Raising a lower bound a few operators at a time: 6 electrons in 7 orbitals of azete with its C4–H7 bond stretched to 1.80 Å

Azete (C₃H₃N, SMILES C1=CN=C1, with its heavy atoms numbered from the left), with its C4–H7 bond stretched from 1.08 to 1.80 Å. Bond lengths in Å: N–C4 1.27. We keep 6 electrons in 7 localized RHF/cc-pVDZ orbitals, and freeze the other 22. Filled in the mean field: 1 = sp(N), 2 = σ(C4–H7), 3 = π(N–C4). Empty: 4 = σ*(C4–H7), 5 = π*(N–C4), 6 = outer sp(N), 7 = outer π(N–C4). Outer orbitals lie beyond the valence shells.

Let a_p and b_p remove an up and a down electron from orbital p, and E_pq = a_p†a_q + b_p†b_q. Then H = Σ h_pq E_pq + ½ Σ (pq|rs) (E_pq E_rs − δ_qr E_ps) is defined by these rounded integrals, with h_pq = h_qp and (pq|rs) = (qp|rs) = (rs|pq). Any others are set to zero. That can drop small repulsion integrals, apart from their mean field, which we add to h. With that and the rounding, this H is only a model of the active space. Energies are in millihartree.
h11 = −2755, h22 = −2096, h33 = −2523, h44 = −1813, h55 = −2200, h66 = −1341, h77 = −1329, h12 = −29, h14 = 53, h16 = 395, h24 = −290, h26 = 18, h35 = −198, h37 = 366, h46 = −35, h57 = 103
(11|11) = 760, (11|22) = 230, (11|33) = 493, (11|44) = 252, (11|55) = 458, (11|66) = 632, (11|77) = 468, (22|22) = 517, (22|33) = 307, (22|44) = 505, (22|55) = 362, (22|66) = 223, (22|77) = 267, (33|33) = 522, (33|44) = 325, (33|55) = 504, (33|66) = 429, (33|77) = 454, (44|44) = 532, (44|55) = 378, (44|66) = 239, (44|77) = 282, (55|55) = 539, (55|66) = 401, (55|77) = 436, (66|66) = 566, (66|77) = 422, (77|77) = 431
(13|13) = 43, (14|14) = 9, (15|15) = 43, (16|16) = 140, (17|17) = 18, (23|23) = 10, (24|24) = 159, (25|25) = 24, (26|26) = 3, (27|27) = 4, (34|34) = 8, (35|35) = 150, (36|36) = 15, (37|37) = 73, (45|45) = 19, (46|46) = 5, (47|47) = 5, (56|56) = 14, (57|57) = 73, (67|67) = 44
(11|12) = 3, (11|14) = −47, (11|16) = −188, (11|24) = 49, (11|26) = 3, (11|35) = 165, (11|37) = −100, (11|46) = 28, (11|57) = −93, (22|12) = −4, (22|14) = 16, (22|16) = −12, (22|24) = 23, (22|26) = −18, (22|35) = −80, (22|37) = −40, (22|46) = −15, (22|57) = 36, (33|12) = 7, (33|14) = −13, (33|16) = −95, (33|24) = 89, (33|26) = −3, (33|35) = 55, (33|37) = −96, (33|46) = 10, (33|57) = −37, (44|12) = −4, (44|14) = 17, (44|16) = −20, (44|24) = 10, (44|26) = −17, (44|35) = −75, (44|37) = −51, (44|46) = −14, (44|57) = 38, (55|12) = 7, (55|14) = −7, (55|16) = −91, (55|24) = 117, (55|26) = −8, (55|35) = −5, (55|37) = −109, (55|46) = 4, (55|57) = −5, (66|12) = 3, (66|14) = −38, (66|16) = −136, (66|24) = 44, (66|35) = 127, (66|37) = −76, (66|46) = 21, (66|57) = −72, (77|12) = 5, (77|14) = −16, (77|16) = −86, (77|24) = 66, (77|35) = 71, (77|37) = −73, (77|46) = 10, (77|57) = −43
(12|24) = 10, (13|15) = 41, (13|17) = −10, (13|25) = −4, (13|36) = −7, (13|45) = −4, (13|56) = −14, (13|67) = 37, (14|16) = 17, (14|24) = −4, (14|35) = −19, (14|37) = 5, (14|46) = −3, (14|57) = 12, (15|17) = −11, (15|25) = −5, (15|36) = −9, (15|45) = −4, (15|56) = −14, (15|67) = 36, (16|24) = −7, (16|35) = −66, (16|37) = 63, (16|46) = −18, (16|57) = 61, (17|36) = 16, (17|56) = 15, (23|25) = −15, (23|34) = 8, (23|45) = −12, (23|47) = −5, (23|67) = 3, (24|26) = −8, (24|35) = −40, (24|37) = −29, (24|46) = −7, (24|57) = 28, (25|27) = 4, (25|34) = −11, (25|45) = 20, (25|47) = 8, (25|67) = −8, (26|35) = 7, (26|37) = 3, (26|57) = −4, (27|34) = −3, (27|45) = 5, (27|47) = 3, (34|45) = −10, (34|47) = −5, (35|37) = −25, (35|46) = 16, (35|57) = −87, (36|56) = 12, (37|46) = −5, (37|57) = 30, (45|47) = 7, (45|67) = −7, (46|57) = −12, (56|67) = −8

E₀ is the lowest energy of this finite-basis H for 6 electrons with total spin 0. ⟨H⟩ is linear in the moments γ_pq = ⟨E_pq⟩ and Γ(pq|rs) = ⟨E_pq E_rs⟩ − δ_qr γ_ps, the spin-free one- and two-electron reduced density matrices (RDMs). As H is real, we can take the state to be real, with γ_pq = γ_qp and Γ(pq|rs) = Γ(rs|pq) = Γ(qp|sr). Minimizing ⟨H⟩ over all values of the moments that meet a chosen set of necessary conditions is a semidefinite program, and gives a lower bound (the variational 2-RDM method, or bootstrap).

Our operators are the excitations E_pq, the triplet excitations M_pq = √6 b_p†a_q, the singlet pairs S_pq = b_q a_p + b_p a_q, the triplet pairs T_pq = √6 a_q a_p, the hole pairs S† and T†, and c_p = √2 a_p and c†. The square roots only clear fractions. Averaging a state over all directions of its spin leaves γ and Γ unchanged, so we always do so, for trial states too. Then γ and Γ determine the averages of our operators' products. Normal ordering gives
⟨E_pq†E_rs⟩ = δ_pr γ_qs + Γ(qp|rs)
⟨M_pq†M_rs⟩ = 3δ_pr γ_qs − Γ(qp|rs) − 2Γ(qs|rp)
⟨S_pq†S_rs⟩ = Γ(pr|qs) + Γ(ps|qr)
⟨T_pq†T_rs⟩ = Γ(pr|qs) − Γ(ps|qr)
For holes, add 2δ_pq w_rs + 2δ_rs w_pq − δ_ps w_rq − δ_rq w_ps to each Γ(pq|rs), where w = δ − γ.

The N-representability conditions that we impose are:
- Sum rules, two for the number of electrons and one for the total spin: Σ γ_pp = 6, Σ_r Γ(pq|rr) = 5γ_pq and Σ_r Γ(pr|rq) = −γ_pq.
- Box bounds: 0 ≤ γ_pp ≤ 2, 0 ≤ Γ(pp|qq) ≤ 4, and any other γ is within ±1 and Γ within ±2.
- ⟨A†A⟩ ≥ 0 for each single operator A above.
- The square O†O has ⟨O†O⟩ ≥ 0 for every real combination O of the operators in a chosen basis, so that their moment matrix ⟨A†B⟩ is positive semidefinite. It has a block for each type of operator, and the constant 1 counts as type E. Complete blocks give the P (S, T), Q (S†, T†) and G (E, M) conditions.

This H is small enough to diagonalize, so we do that first. To make a trial state, we take the main kets of the exact lowest state, and optimize and round their amplitudes. This trial state, which we don't normalize, gives an upper bound. In its kets, pq creates the singlet pair a_p†b_q† + a_q†b_p†, and pp creates a_p†b_p†.
ψ = 200|11 22 33⟩ − 40|11 33 44⟩ − 38|11 22 55⟩ − 11|22 33 66⟩ + 8|11 44 55⟩ − 6|11 23 45⟩ + 6|16 22 35⟩ − 6|22 33 55⟩ − 5|11 22 35⟩ − 5|11 22 77⟩ − 4|11 22 37⟩ + 3|11 24 37⟩ − 3|11 33 55⟩ + 3|14 22 35⟩ − 3|16 22 37⟩ + 3|22 55 66⟩ + 2|11 22 57⟩ − 2|11 24 33⟩ + 2|11 24 35⟩ + 2|11 24 55⟩ − 2|12 33 44⟩ + 2|13 22 67⟩ + 2|15 22 36⟩ − 2|22 33 46⟩ + 2|22 33 57⟩ + 2|33 44 66⟩ + |16 22 57⟩ − |16 35 44⟩ + |16 37 44⟩
Its energy is U ≈ −9026.177, and its correlation energy, counted from its first ket, is 91. The orbitals hold 1.99, 1.92, 1.92, 0.08, 0.08, 0.01 and 0.00 electrons. By the gap we mean U minus the lower bound, and by a gain or loss a rise or fall of the lower bound. We also solve with complete blocks beforehand, and use that bound and E₀ to judge our progress and decide when to stop.

We start from 49 operators, and add 21 by a quick search that, after each solve, takes the candidate with the highest estimated gain per operator. That gives this basis:
Complete blocks: S, T
Block E: E11, E14, E16, E22, E24, E33, E35, E37, E42, E44, E53, E57, E61
Block S†: S11†, S12†, S13†, S15†, S22†, S33†, S35†, S55†
The bound is then −9109.3.

At each step we look for single operators or small groups that would rule out the current minimizer, and shortlist them, mainly by cheap estimates that use ψ. We try each candidate by solving again, and keep the one that raises the bound most per operator. Those that we show or work through are picked afterwards: the winner, and a sample that favours large gains and violations. Choices are made before rounding, and ties or very near ties are broken arbitrarily. Gains, losses and computed bounds follow from the rounded gaps, so a very small gain or loss shows as zero. Moments, matrix entries, weights and other diagnostics are each rounded from unrounded values, so they can disagree in the last digits, or show as zero when small. Numbers are computed in floating point unless they are called proved. Proved bounds are rounded outwards, and the windows between them come from the printed numbers, as do percentages. By the minimizer we mean the optimal moments, taken near their analytic centre if they aren't unique.

The dual solution is a certificate: it writes ⟨H⟩ as the bound plus nonnegative terms, such as weighted squares. A term's slack is its value in ψ, so the slacks add up to the gap and show where the bound, or ψ, falls short. In a tight certificate, an operator's square can therefore have a large weight only if the operator nearly annihilates ψ. A certificate's split into squares isn't unique, so squares that we quote in different places can come from different splits.

Step 1. The gap is 83.1. We try 29 candidates, and show 8.
Slack in each block or other part of the certificate, leaving out any that rounds to zero: E 22, S 37, S† 4, T 20.
(a) The minimizer has Γ(24|55) = −0.167 (−0.01 in ψ; coefficient 234 in ⟨H⟩, counting every term with this moment), γ22 = 1.88, γ44 = 0.13, γ55 = 0.17, Γ(24|24) = −0.46, Γ(24|42) = −0.01 and Γ(55|55) = 0.16. For O = E24 + 0.5 E55 + 0.3 E42,
⟨O†O⟩ = [γ44 + Γ(24|42)] + 0.25[γ55 + Γ(55|55)] + 0.09[γ22 + Γ(24|42)] + 1.3Γ(24|55) + 0.6Γ(24|24) = 0.120 + 0.083 + 0.168 − 0.217 − 0.276 = −0.122, against 0.056 in ψ.
Adding E55 gains 9.2.
(b) The minimizer has Γ(12|33) = 1.08 (0.01 in ψ; coefficient 14 in ⟨H⟩), γ11 = 1.93, γ33 = 1.83, Γ(11|11) = 1.87, Γ(11|12) = 0.41, Γ(11|33) = 3.60, Γ(12|21) = −1.84 and Γ(33|33) = 1.79. For O = E21 − 0.7 E33 + 0.5 E11,
⟨O†O⟩ = [γ11 + Γ(12|21)] + 0.49[γ33 + Γ(33|33)] + 0.25[γ11 + Γ(11|11)] − 1.4Γ(12|33) + Γ(11|12) − 0.7Γ(11|33) = 0.09 + 1.77 + 0.95 − 1.51 + 0.41 − 2.52 = −0.81, against 0.27 in ψ.
Adding E21 gains 8.5.
(c) The minimizer has Γ(13|32) = −1.23 (0.00 in ψ; coefficient 0 in ⟨H⟩) and Γ(11|22) = 3.71. For O = M12 − M33,
⟨O†O⟩ = [3γ22 − 2Γ(11|22) − Γ(12|21)] + [3γ33 − 3Γ(33|33)] + 2[Γ(12|33) + 2Γ(13|32)] = 0.06 + 0.12 − 2.76 = −2.58, against 0.08 in ψ.
Adding M12 and M33 gains 2.3.
Gains from other candidates: the constant → 8.1; E41 → 5.0; S14† → 4.2; S66† → 1.3; T14† and T24† → 2.5.
We keep E55, which counts the electrons in π*(N–C4). The sum E33 + E55 counts the electrons in π(N–C4) and π*(N–C4) together, and that number fluctuates much less than its parts: its variance is 0.010 in ψ, against 0.15 for E55 alone. The new certificate has E55 in the square of E24 − 0.62 E37 + 0.41 E55 + 0.3 E42 + 0.27 E33 + …, with weight 69, and its cross terms with E55 supply 75 of the coefficient 234 of Γ(24|55) in ⟨H⟩.

Step 2. The gap is 73.9. We try 30 candidates, and show 7.
Terms with most slack, taking at most one from each block: the square of S44 + 0.77 S55 + 0.72 S77 − 0.58 S16 + … with weight 23 has 10; the square of E16 + 0.88 E37 + 0.52 E22 − 0.47 E11 + … with weight 154 has 9; the square of T56 − 0.6 T15 + 0.43 T47 − 0.36 T45 + … with weight 11 has 8.
(a) The minimizer has Γ(16|37) = −0.19 (−0.08 in ψ; coefficient 126 in ⟨H⟩) and Γ(37|37) = −0.20 (−0.05 in ψ; coefficient 73 in ⟨H⟩). For A = E16, B = E37, C = E61 and D = E73,
⟨A†A⟩ = γ66 + Γ(16|61) = 0.030
⟨A†B⟩ = Γ(16|73) = 0.017, ⟨B†B⟩ = γ77 + Γ(37|73) = 0.039
⟨A†C⟩ = Γ(16|16) = −0.170, ⟨B†C⟩ = Γ(16|37) = −0.192, ⟨C†C⟩ = γ11 + Γ(16|61) = 1.94
⟨A†D⟩ = Γ(16|37) = −0.192, ⟨B†D⟩ = Γ(37|37) = −0.202, ⟨C†D⟩ = Γ(16|73) = 0.02, ⟨D†D⟩ = γ33 + Γ(37|73) = 1.91
So O = A + 0.9B + 0.2C + 0.2D has ⟨O†O⟩ = −0.039, against 0.071 in ψ.
Adding E73 gains 9.5.
(b) The minimizer has Γ(12|33) = 1.29 (0.01 in ψ; coefficient 14 in ⟨H⟩), γ22 = 1.89, γ33 = 1.89, Γ(12|21) = −1.85, Γ(12|22) = 0.48, Γ(22|22) = 1.85, Γ(22|33) = 3.69 and Γ(33|33) = 1.87. For O = E12 − 0.7 E33 + 0.5 E22,
⟨O†O⟩ = [γ22 + Γ(12|21)] + 0.49[γ33 + Γ(33|33)] + 0.25[γ22 + Γ(22|22)] − 1.4Γ(12|33) + Γ(12|22) − 0.7Γ(22|33) = 0.04 + 1.84 + 0.94 − 1.81 + 0.48 − 2.58 = −1.09, against 0.26 in ψ.
Adding E12 gains 6.6.
Gains from other candidates: E21 → 7.0; E77 → 2.0; S23† → 3.8; T14† and T24† → 3.0; T15†, T23† and T25† → 5.3.
We keep E73, which moves an electron from π(N–C4) to outer π(N–C4).

In tables, O combines the new operators, and perhaps some already in the basis, so that its square has a negative average at the minimizer.

Step 3. The gap is 64.4. We try 30 candidates, and show 9.
The off-diagonal moments that lower the minimizer's energy most, relative to ψ, are γ12 = 0.50 (0.00 in ψ; coefficient −58 in ⟨H⟩), Γ(11|35) = −0.13 (−0.07 in ψ; coefficient 330 in ⟨H⟩) and γ16 = −0.022 (−0.001 in ψ; coefficient 790 in ⟨H⟩).
The minimizer has γ26 = 0.06 (0.00 in ψ; coefficient 36 in ⟨H⟩) and Γ(11|26) = −0.05 (0.00 in ψ; coefficient 6 in ⟨H⟩). For A = S12† and B = S16†,
⟨A†A⟩ = 2 − γ11 − γ22 + Γ(11|22) + Γ(12|21) = 0.03
⟨A†B⟩ = −γ26 + Γ(11|26) + Γ(12|61) = −0.14, ⟨B†B⟩ = 2 − γ11 − γ66 + Γ(11|66) + Γ(16|61) = 0.03
So O = A + B has ⟨O†O⟩ = −0.22, against 0.012 in ψ.
Adding S16† gains 1.6.
Other candidates:
add | O | ⟨O†O⟩ | in ψ | gain
E12 | E12 − 0.4 E33 | −0.58 | 0.62 | 7.7
E21 | E21 − 0.7 E33 + 0.5 E11 | −1.3 | 0.27 | 7.8
E26 | E26 + 0.7 E11 − 0.7 E22 | −0.30 | 0.089 | 4.9
M12, M33 | M12 − M33 | −3.2 | 0.08 | 3.8
S23† | S13† + 0.9 S23† | −0.94 | 0.020 | 4.6
S26† | S26† + 0.9 S11† − 0.7 S22† | −0.28 | 0.17 | 1.3
S37† | S11† − 0.8 S37† | −0.18 | 0.070 | 0.9
T15†, T23†, T25† | T15† + 0.9 T25† + 0.5 T23† | −3.3 | 0.21 | 5.7
We keep E21, which moves an electron from sp(N) to σ(C4–H7).

Step 4. The gap is 56.6. We try 29 candidates, and show 10.
Slack by part: single operators 1, E 15, S 26, S† 3, T 12.
(a) The minimizer has Γ(22|26) = 0.20 (0.00 in ψ; coefficient −36 in ⟨H⟩) and γ26 = 0.08 (0.00 in ψ; coefficient 36 in ⟨H⟩). For A = E26, B = E11 and C = E22,
⟨A†A⟩ = γ66 + Γ(26|62) = 0.04
⟨A†B⟩ = Γ(11|26) = −0.04, ⟨B†B⟩ = γ11 + Γ(11|11) = 3.86
⟨A†C⟩ = γ26 + Γ(22|26) = 0.29, ⟨B†C⟩ = Γ(11|22) = 3.73, ⟨C†C⟩ = γ22 + Γ(22|22) = 3.73
So O = A + 0.7B − 0.7C has ⟨O†O⟩ = −0.36, against 0.089 in ψ.
Adding E26 gains 6.7.
(b) The minimizer has Γ(13|52) = 0.72 (0.00 in ψ; coefficient −8 in ⟨H⟩), γ22 = 1.88, γ55 = 0.11, Γ(11|22) = 3.73, Γ(12|21) = −1.88, Γ(12|53) = −0.28, Γ(33|55) = 0.02 and Γ(35|53) = 0.01. For O = M12 + 0.9 M35,
⟨O†O⟩ = [3γ22 − 2Γ(11|22) − Γ(12|21)] + 0.81[3γ55 − 2Γ(33|55) − Γ(35|53)] − 1.8[Γ(12|53) + 2Γ(13|52)] = 0.06 + 0.23 − 2.09 = −1.80, against 0.21 in ψ.
Adding M12 and M35 gains 2.5.
(c) The minimizer has Γ(13|52) = 0.72 (0.00 in ψ; coefficient −8 in ⟨H⟩). For A = M12, B = M35 and C = M24,
⟨A†A⟩ = 3γ22 − 2Γ(11|22) − Γ(12|21) = 0.05
⟨A†B⟩ = −Γ(12|53) − 2Γ(13|52) = −1.16, ⟨B†B⟩ = 3γ55 − 2Γ(33|55) − Γ(35|53) = 0.28
⟨A†C⟩ = −3Γ(12|42) = 0.63, ⟨B†C⟩ = −2Γ(23|54) − Γ(24|53) = −0.09, ⟨C†C⟩ = 3γ44 − 2Γ(22|44) − Γ(24|42) = 0.34
So O = A + 0.8B − 0.4C has ⟨O†O⟩ = −2.0, against 0.26 in ψ.
Adding M12, M24 and M35 gains 3.4.
Gains from other candidates: E13 and E25 → 3.2; E66 → 4.5; S14† → 3.1; S23† → 1.4; S24† → 1.9; S66† → 1.9; T15† and T23† → 2.5.
We keep E26, which moves an electron from outer sp(N) to σ(C4–H7). Since E26 takes an electron from the nearly empty outer sp(N), it nearly annihilates ψ, and its square averages to only 0.0004 there. The new certificate has E26 in the square of E37 + 0.7 E26 − 0.46 E14 − 0.31 E22 + …, with weight 50, and its cross terms with E26 supply −21 of the coefficient −36 of Γ(22|26) in ⟨H⟩.

Step 5. The gap is 49.9. We try 29 candidates, and show 11.
(a) The minimizer has Γ(14|35) = 0.35 (0.05 in ψ; coefficient −38 in ⟨H⟩) and Γ(12|53) = −0.34 (0.00 in ψ; coefficient 0 in ⟨H⟩). For A = E35, B = E21, C = E41 and D = E53,
⟨A†A⟩ = γ55 + Γ(35|53) = 0.111
⟨A†B⟩ = Γ(12|35) = 0.057, ⟨B†B⟩ = γ11 + Γ(12|21) = 0.11
⟨A†C⟩ = Γ(14|35) = 0.35, ⟨B†C⟩ = Γ(12|41) = 0.26, ⟨C†C⟩ = γ11 + Γ(14|41) = 1.90
⟨A†D⟩ = Γ(35|35) = −0.41, ⟨B†D⟩ = Γ(12|53) = −0.34, ⟨C†D⟩ = Γ(14|53) = −0.07, ⟨D†D⟩ = γ33 + Γ(35|53) = 1.90
So O = A + 0.7B − 0.3C + 0.3D has ⟨O†O⟩ = −0.11, against 0.21 in ψ.
Adding E41 gains 5.5.
(b) The minimizer has Γ(13|52) = 0.75 (0.00 in ψ; coefficient −8 in ⟨H⟩) and Γ(12|53) = −0.34 (0.00 in ψ; coefficient 0 in ⟨H⟩). For A = T15† and B = T23†,
⟨A†A⟩ = 6 − 3γ11 − 3γ55 + Γ(11|55) − Γ(15|51) = 0.14
⟨A†B⟩ = Γ(12|53) − Γ(13|52) = −1.09, ⟨B†B⟩ = 6 − 3γ22 − 3γ33 + Γ(22|33) − Γ(23|32) = 0.11
So O = A + B has ⟨O†O⟩ = −1.9, against 0.04 in ψ.
Adding T15† and T23† gains 2.6.
(c) The minimizer has Γ(13|43) = −0.27 (0.00 in ψ; coefficient 0 in ⟨H⟩), γ11 = 1.95, γ33 = 1.89, γ44 = 0.13, Γ(11|44) = 0.20, Γ(14|41) = −0.05 and Γ(33|33) = 1.87. For O = S14† + 0.9 S33†,
⟨O†O⟩ = [2 − γ11 − γ44 + Γ(11|44) + Γ(14|41)] + 0.81[4 − 4γ33 + 2Γ(33|33)] + 3.6Γ(13|43) = 0.07 + 0.15 − 0.97 = −0.75, against 0.13 in ψ.
Adding S14† gains 3.2.
Gains from other candidates: the constant → 2.4; E12 → 4.6; M12 and M35 → 3.0; S37† → 0.7; S44† → 1.6; S46† → 0.9; S56† → 0.9; S57† → 0.3.
We keep E41, which moves an electron from sp(N) to σ*(C4–H7).

Step 6. The gap is 44.4. We try 29 candidates, and show 8.
Terms with most slack: the square of S34 − 0.8 S45 + 0.47 S27 − 0.47 S15 + … with weight 21 has 6; the square of E16 + 0.79 E22 − 0.77 E35 − 0.7 E11 + … with weight 106 has 5.
(a) The minimizer has Γ(15|32) = −0.14 (0.00 in ψ; coefficient 0 in ⟨H⟩) and Γ(11|33) = 3.71 (3.81 in ψ). For A = S25† and B = S13†,
⟨A†A⟩ = 2 − γ22 − γ55 + Γ(22|55) + Γ(25|52) = 0.00
⟨A†B⟩ = Γ(12|35) + Γ(15|32) = −0.08, ⟨B†B⟩ = 2 − γ11 − γ33 + Γ(11|33) + Γ(13|31) = 0.02
So O = A + 0.9B has ⟨O†O⟩ = −0.13, against 0.081 in ψ.
Adding S25† gains 0.1.
(b) The minimizer has Γ(12|53) = −0.26 (0.00 in ψ; coefficient 0 in ⟨H⟩), Γ(12|42) = −0.23 (0.00 in ψ; coefficient 20 in ⟨H⟩), γ22 = 1.89, γ44 = 0.12, γ55 = 0.11, Γ(12|21) = −1.86, Γ(24|42) = 0.01, Γ(24|53) = −0.06 and Γ(35|53) = 0.01. For O = E12 + 0.7 E35 + 0.6 E24,
⟨O†O⟩ = [γ22 + Γ(12|21)] + 0.49[γ55 + Γ(35|53)] + 0.36[γ44 + Γ(24|42)] + 1.4Γ(12|53) + 1.2Γ(12|42) + 0.84Γ(24|53) = 0.03 + 0.06 + 0.05 − 0.36 − 0.28 − 0.05 = −0.55, against 0.056 in ψ.
Adding E12 gains 5.4.
(c) The minimizer has γ11 = 1.97, Γ(11|44) = 0.19, Γ(14|41) = −0.08 and Γ(22|22) = 1.84. For O = S14† + 0.9 S22†,
⟨O†O⟩ = [2 − γ11 − γ44 + Γ(11|44) + Γ(14|41)] + 0.81[4 − 4γ22 + 2Γ(22|22)] + 3.6Γ(12|42) = 0.02 + 0.10 − 0.83 = −0.71, against 0.14 in ψ.
Adding S14† gains 4.2.
Gains from other candidates: E13 and E25 → 3.8; E46 → 1.8; M12 and M35 → 3.2; S34† → 2.3; T15† and T23† → 2.5.
We keep E12, which moves an electron from σ(C4–H7) to sp(N). Since E12 puts an electron into the nearly full sp(N), it nearly annihilates ψ, and its square averages to only 0.014 there. The new certificate has E12 in the square of E24 + E12 − 0.91 E14 + 0.44 E35 + …, with weight 7.5, and its cross terms with E12 supply 15 of the coefficient 20 of Γ(12|42) in ⟨H⟩.

Step 7. The gap is 39.0. We try 30 candidates, and show 11.
(a) The minimizer has Γ(13|63) = 0.05 (0.00 in ψ; coefficient −14 in ⟨H⟩) and Γ(33|33) = 1.85 (1.90 in ψ). For A = S16†, B = S33† and C = S55†,
⟨A†A⟩ = 2 − γ11 − γ66 + Γ(11|66) + Γ(16|61) = 0.01
⟨A†B⟩ = 2Γ(13|63) = 0.090, ⟨B†B⟩ = 4 − 4γ33 + 2Γ(33|33) = 0.18
⟨A†C⟩ = 2Γ(15|65) = −0.02, ⟨B†C⟩ = 2Γ(35|35) = −0.82, ⟨C†C⟩ = 4 − 4γ55 + 2Γ(55|55) = 3.78
So O = A − B − 0.2C has ⟨O†O⟩ = −0.16, against 0.015 in ψ.
Adding S16† gains 0.4.
(b) The minimizer has Γ(13|52) = 0.45 (0.00 in ψ; coefficient −8 in ⟨H⟩), γ22 = 1.89, γ55 = 0.11, Γ(11|22) = 3.74, Γ(12|21) = −1.84, Γ(12|53) = −0.02, Γ(33|55) = 0.02 and Γ(35|53) = 0.01. For O = M12 + 0.9 M35,
⟨O†O⟩ = [3γ22 − 2Γ(11|22) − Γ(12|21)] + 0.81[3γ55 − 2Γ(33|55) − Γ(35|53)] − 1.8[Γ(12|53) + 2Γ(13|52)] = 0.03 + 0.23 − 1.58 = −1.32, against 0.21 in ψ.
Adding M12 and M35 gains 2.8.
(c) The minimizer has Γ(22|22) = 1.837 (1.91 in ψ), Γ(24|24) = −0.46 (−0.38 in ψ; coefficient 159 in ⟨H⟩), γ22 = 1.891, γ44 = 0.12 and Γ(44|44) = 0.12. For O = S22† + 0.2 S44†,
⟨O†O⟩ = [4 − 4γ22 + 2Γ(22|22)] + 0.04[4 − 4γ44 + 2Γ(44|44)] + 0.8Γ(24|24) = 0.110 + 0.150 − 0.368 = −0.108, against 0.002 in ψ.
Adding S44† gains 3.0.
Gains from other candidates: E13 and E25 → 3.1; E46 → 1.9; E64 → 1.8; M12, M35 and M53 → 3.1; M13 and M34 → 0.5; S14† → 0.7; S23† → 2.8; S66† → 2.0.
We keep S44†, which puts a singlet pair into σ*(C4–H7). To see why S22† and S44† go together, note that S22†|11 33 44⟩ = S44†|11 22 33⟩. These kets have amplitudes −40 and 200 in ψ, so they cancel in S22† + 0.2 S44†. Its square averages to 0.0016 in ψ, against 0.15 for S22† alone. The new certificate has S44† in the square of S22† + 0.24 S44† − 0.12 S35† + 0.11 S11† + …, with weight 39, and its cross terms with S44† supply 37 of the coefficient 159 of Γ(24|24) in ⟨H⟩.

Step 8. The gap is 36.0. We try 31 candidates.
Off the diagonal, the energy is lowered most by γ37 = −0.052 (−0.036 in ψ; coefficient 732 in ⟨H⟩), Γ(35|35) = −0.44 (−0.36 in ψ; coefficient 150 in ⟨H⟩) and Γ(24|24) = −0.45 (−0.38 in ψ; coefficient 159 in ⟨H⟩).
As a check, we then solve for each operator not yet in block S†, with these gains: S14† → 1.3; S16† → 0.6; S17† → 1.3; S23† → 2.8; S24† → 1.0; S25† → 0.4; S26† → 0.1; S27† → 0.0; S34† → 0.8; S36† → 0.0; S37† → 0.8; S45† → 0.0; S46† → 0.2; S47† → 0.0; S56† → 0.5; S57† → 0.3; S66† → 2.0; S67† → 0.3; S77† → 0.1.
The best of these is also the best of our candidates. We keep S23†, which puts a singlet pair into σ(C4–H7) and π(N–C4).

Step 9. The gap is 33.2. We try 29 candidates, and show 8.
Slack by part: single operators 1.6, E 7.9, S 15.7, S† 3.0, T 5.0.
Terms with most slack: the square of E16 − 0.83 E35 + 0.62 E22 + 0.54 E44 + … with weight 161 has 3.9; the square of S66 + 0.92 S77 + 0.86 S55 − 0.79 S57 + … with weight 29 has 3.7.
(a) The minimizer has Γ(13|43) = −0.31 (0.00 in ψ; coefficient 0 in ⟨H⟩), γ33 = 1.89, γ44 = 0.11, Γ(13|31) = −1.84, Γ(13|32) = −0.12, Γ(23|32) = −1.82, Γ(23|43) = −0.10 and Γ(34|43) = −0.11. For O = E34 + 0.9 E13 + 0.5 E23,
⟨O†O⟩ = [γ44 + Γ(34|43)] + 0.81[γ33 + Γ(13|31)] + 0.25[γ33 + Γ(23|32)] + 1.8Γ(13|43) + Γ(23|43) + 0.9Γ(13|32) = 0.00 + 0.04 + 0.02 − 0.56 − 0.10 − 0.11 = −0.71, against 0.035 in ψ.
Adding E13, E23 and E34 gains 1.8, though none of them helps alone.
(b) The minimizer has Γ(11|33) = 3.72 and Γ(33|44) = 0.14. For O = M13 − M34,
⟨O†O⟩ = [3γ33 − 2Γ(11|33) − Γ(13|31)] + [3γ44 − 2Γ(33|44) − Γ(34|43)] + 6Γ(13|43) = 0.07 + 0.16 − 1.86 = −1.63, against 0.05 in ψ.
Adding M13 and M34 gains 0.7.
(c) The minimizer has Γ(11|11) = 1.93 (1.98 in ψ). For A = S11†, B = S55† and C = S66†,
⟨A†A⟩ = 4 − 4γ11 + 2Γ(11|11) = 0.019
⟨A†B⟩ = 2Γ(15|15) = −0.25, ⟨B†B⟩ = 4 − 4γ55 + 2Γ(55|55) = 3.78
⟨A†C⟩ = 2Γ(16|16) = −0.36, ⟨B†C⟩ = 2Γ(56|56) = 0.05, ⟨C†C⟩ = 4 − 4γ66 + 2Γ(66|66) = 3.94
So O = A + 0.1B + 0.1C has ⟨O†O⟩ = −0.025, against 0.029 in ψ.
Adding S66† gains 2.1.
Gains from other candidates: E62 → 0.4; S14† → 1.1; S36† → 0.3; S57† → 0.3; S67† → 0.4.
We keep S66†, which puts a singlet pair into outer sp(N). Note that S11†|22 33 66⟩ = S66†|11 22 33⟩. These kets have amplitudes −11 and 200 in ψ, so they cancel in S11† + 0.055 S66†. Its square averages to 0.0050 in ψ, against 0.017 for S11† alone. The new certificate has S66† in the square of S11† + 0.25 S35† + 0.14 S33† + 0.08 S66† + …, with weight 76, and its cross terms with S66† supply 23 of the coefficient 140 of Γ(16|16) in ⟨H⟩.

Step 10. The gap is 31.1. We try 30 candidates, and show 8.
add | O | ⟨O†O⟩ | in ψ | gain
E13, E34 | E34 + 0.9 E13 | −0.50 | 0.016 | 0.6
E13, E34, E52 | E34 + 0.9 E13 − 0.2 E52 | −0.59 | 0.074 | 0.9
E46 | E46 + 0.6 E11 − 0.6 E22 − 0.5 E44 | −0.030 | 0.015 | 1.4
E64 | E35 − 0.7 E37 + 0.4 E64 + 0.24 E53 − 0.1 E61 − 0.07 E41 | −0.0033 | 0.028 | 1.3
E75 | E16 + 0.3 E75 + 0.07 E61 − 0.05 E53 + 0.05 E73 | −0.0061 | 0.0062 | 1.1
M13, M34 | M13 − M34 | −1.5 | 0.05 | 0.6
S14† | S14† + 0.9 S33† | −0.90 | 0.13 | 1.2
S17† | S13† − 0.9 S17† | −0.089 | 0.016 | 1.2
We keep E46, which moves an electron from outer sp(N) to σ*(C4–H7).

Step 11. The gap is 29.73. We try 29 candidates, and show 13.
(a) The minimizer has Γ(13|43) = −0.20 (0.00 in ψ; coefficient 0 in ⟨H⟩), γ11 = 1.96, γ33 = 1.90, γ44 = 0.10, Γ(11|44) = 0.17, Γ(14|41) = −0.07 and Γ(33|33) = 1.89. For O = S14† + 0.8 S33†,
⟨O†O⟩ = [2 − γ11 − γ44 + Γ(11|44) + Γ(14|41)] + 0.64[4 − 4γ33 + 2Γ(33|33)] + 3.2Γ(13|43) = 0.04 + 0.12 − 0.64 = −0.48, against 0.11 in ψ.
Adding S14† gains 0.73.
(b) The minimizer has Γ(13|25) = 0.17 (0.00 in ψ; coefficient −8 in ⟨H⟩), γ55 = 0.11, γ77 = 0.01, Γ(13|17) = 0.08, Γ(13|31) = −1.85, Γ(17|52) = −0.01, Γ(17|71) = −0.01 and Γ(25|52) = −0.09. For O = E25 − 0.9 E31 + 0.5 E17,
⟨O†O⟩ = [γ55 + Γ(25|52)] + 0.81[γ11 + Γ(13|31)] + 0.25[γ77 + Γ(17|71)] − 1.8Γ(13|25) + Γ(17|52) − 0.9Γ(13|17) = 0.02 + 0.09 + 0.00 − 0.31 − 0.01 − 0.07 = −0.28, against 0.072 in ψ.
Adding E17, E25 and E31 gains 1.11, though none of them helps alone.
(c) The minimizer has Γ(13|71) = 0.13 (0.04 in ψ; coefficient −20 in ⟨H⟩) and Γ(11|33) = 3.73 (3.81 in ψ). For A = S13† and B = S17†,
⟨A†A⟩ = 2 − γ11 − γ33 + Γ(11|33) + Γ(13|31) = 0.02
⟨A†B⟩ = −γ37 + Γ(11|37) + Γ(13|71) = 0.078, ⟨B†B⟩ = 2 − γ11 − γ77 + Γ(11|77) + Γ(17|71) = 0.03
So O = A − 0.9B has ⟨O†O⟩ = −0.10, against 0.016 in ψ.
Adding S17† gains 1.33.
Gains from other candidates: E62 → 0.50; E75 → 1.21; M13 and M34 → 0.17; M22 and M55 → 1.67; S24† → 0.69; S26† → 0.14; S36† → 0.19; S37† → 0.83; S46† → 0.14; T12† and T35† → 0.62.
We keep S17†, which puts a singlet pair into sp(N) and outer π(N–C4). The new certificate has S17† in the square of S15† + 0.83 S13† − 0.24 S17† + …, with weight 68, and its cross terms with S17† supply −32 of the coefficient −186 of Γ(11|57) in ⟨H⟩.

Step 12. The gap is 28.40. We try 27 candidates, and show 7.
add | O | ⟨O†O⟩ | in ψ | gain
E75 | E16 + 0.3 E75 + 0.07 E61 − 0.05 E53 + 0.05 E73 | −0.0065 | 0.0062 | 1.22
S24† | S24† + 0.7 S33† | −0.20 | 0.076 | 0.70
S25† | S25† + 0.7 S13† | −0.013 | 0.079 | 0.06
S26† | S33† − 0.7 S26† + 0.2 S55† | −0.088 | 0.045 | 0.20
S34† | S13† + 0.9 S34† | −0.056 | 0.069 | 0.60
S37† | S11† − 0.8 S37† | −0.18 | 0.070 | 1.05
T12†, T35† | T35† − 0.9 T12† | −0.53 | 0.021 | 0.72
We keep E75, which moves an electron from π*(N–C4) to outer π(N–C4).

Step 13. The gap is 27.18. We try 27 candidates, and show 6.
add | O | ⟨O†O⟩ | in ψ | gain
E66 | E24 − 0.7 E66 − 0.5 E35 + 0.25 E42 − 0.15 E53 | −0.014 | 0.015 | 1.12
M22, M55 | M22 − M55 | −0.18 | 0.041 | 1.71
S14† | S14† + 0.8 S33† | −0.40 | 0.11 | 0.73
S24† | S24† + 0.7 S33† | −0.22 | 0.076 | 0.73
S25† | S25† + 0.7 S15† − 0.5 S23† | −0.022 | 0.075 | 0.08
S37† | S11† − 0.8 S37† | −0.15 | 0.070 | 0.89
We keep E66, which counts the electrons in outer sp(N).

Steps 14 to 22, showing only what we keep:
step | gap | add | O | ⟨O†O⟩ | in ψ | gain
14 | 26.06 | M22, M55 | M22 − M55 | −0.18 | 0.041 | 1.75
15 | 24.31 | S24† | S24† + 0.7 S33† | −0.20 | 0.076 | 0.92
16 | 23.39 | S14† | S14† + 0.8 S33† | −0.34 | 0.11 | 0.94
17 | 22.45 | S37† | S11† − 0.8 S37† | −0.15 | 0.070 | 0.75
18 | 21.70 | S16† | S16† − 0.7 S33† | −0.14 | 0.080 | 0.58
19 | 21.12 | S67† | S13† + 0.2 S23† + 0.07 S67† | −0.0086 | 0.0079 | 0.47
20 | 20.65 | S56† | S13† − 0.1 S56† + 0.05 S67† | −0.011 | 0.0085 | 0.58
21 | 20.07 | S57† | S11† − 0.07 S57† + 0.07 S66† + 0.05 S55† | −0.0074 | 0.0088 | 0.47
22 | 19.60 | M24, M35, M42, M53 | M24 − M35 − 0.3 M42 + 0.3 M53 | −0.58 | 0.077 | 1.72

At steps 14 and 19 we also tried adding many operators at once and pruning them, but got no better small group. With 26 operators added, the bound is −9044.06 and the gap is 17.88. We stop here to keep the program small.

Gains from completing one block: E → 6.28; M → 5.43; S† → 1.21; T† → 1.63.
Completing every block, which gives all of P, Q and G, would leave a gap of 8.29. Adding the T1 and T2 conditions as well, ⟨O†O + OO†⟩ ≥ 0 for every cubic O, would leave 1.972.

To see which of the first 18 choices still matter, we take each out of the final basis in turn:
operators | gain when added | loss if removed now
E55 | 9.2 | 2.64
E73 | 9.5 | 10.10
E21 | 7.8 | 0.87
E26 | 6.7 | 4.36
E41 | 5.5 | 6.28
E12 | 5.4 | 2.12
S44† | 3.0 | 1.37
S23† | 2.8 | 2.97
S66† | 2.1 | 2.63
E46 | 1.4 | 0.89
S17† | 1.33 | 1.41
E75 | 1.22 | 1.56
E66 | 1.12 | 2.00
M22, M55 | 1.75 | 0.77
S24† | 0.92 | 0.87
S14† | 0.94 | 1.01
S37† | 0.75 | 1.02
S16† | 0.58 | 0.56

Call an orbital full if it holds over 1.5 electrons in ψ, empty if under 0.5, and otherwise half-full. This is what the bound loses when a whole class of operators is taken out of the basis, leaving aside the constant and any linear operators:
block | takes electrons from | puts them into | operators | loss
E | full | full | 5 | 549
E | empty | full | 6 | 291
E | full | empty | 5 | 166.9
E | empty | empty | 6 | 127.5
M | full | full | 1 | 0.59
M | empty | full | 2 | 1.69
M | full | empty | 2 | 1.72
M | empty | empty | 1 | 0.52
S | full, full | – | 6 | 62.7
S | empty, full | – | 12 | 106.3
S | empty, empty | – | 10 | 327
S† | – | full, full | 6 | 86.4
S† | – | empty, full | 7 | 32.7
S† | – | empty, empty | 6 | 9.10
T | full, full | – | 3 | 15.9
T | empty, full | – | 12 | 296
T | empty, empty | – | 6 | 161.7

The sum-of-squares certificate for the conditions that we chose, rounded to rational numbers and verified in exact arithmetic, proves E₀ ≥ −9044.06. These are some of its main squares:
weight | operator | slack
444 | E16 + 0.37 E37 − 0.16 E35 + 0.14 E22 + … | 0.9
183 | E35 − 0.43 E44 − 0.42 E22 − 0.35 E57 + … | 1.0
148 | E24 − 0.22 E26 − 0.22 E44 + 0.21 E42 + … | 0.7
34 | S55 − 0.26 S35 + 0.23 S44 − 0.22 S16 + … | 0.7
30 | M24 − 0.21 M42 + 0.06 M53 + 0.06 M22 + … | 0.4
29 | S22† − 0.3 S12† + 0.3 S14† − 0.28 S35† + … | 0.5
The sum E22 + E44 counts the electrons in σ(C4–H7) and σ*(C4–H7) together, and that number fluctuates much less than its parts: its variance is 0.0020 in ψ, against 0.15 for E44 alone.

With the trial state, we have proved −9044.06 ≤ E₀ ≤ −9026.17, a window of 17.89, or 20% of ψ's correlation energy. Our earlier diagonalization gave E₀ ≈ −9027.89, so the lower bound is off by 16.17 and the upper by 1.72.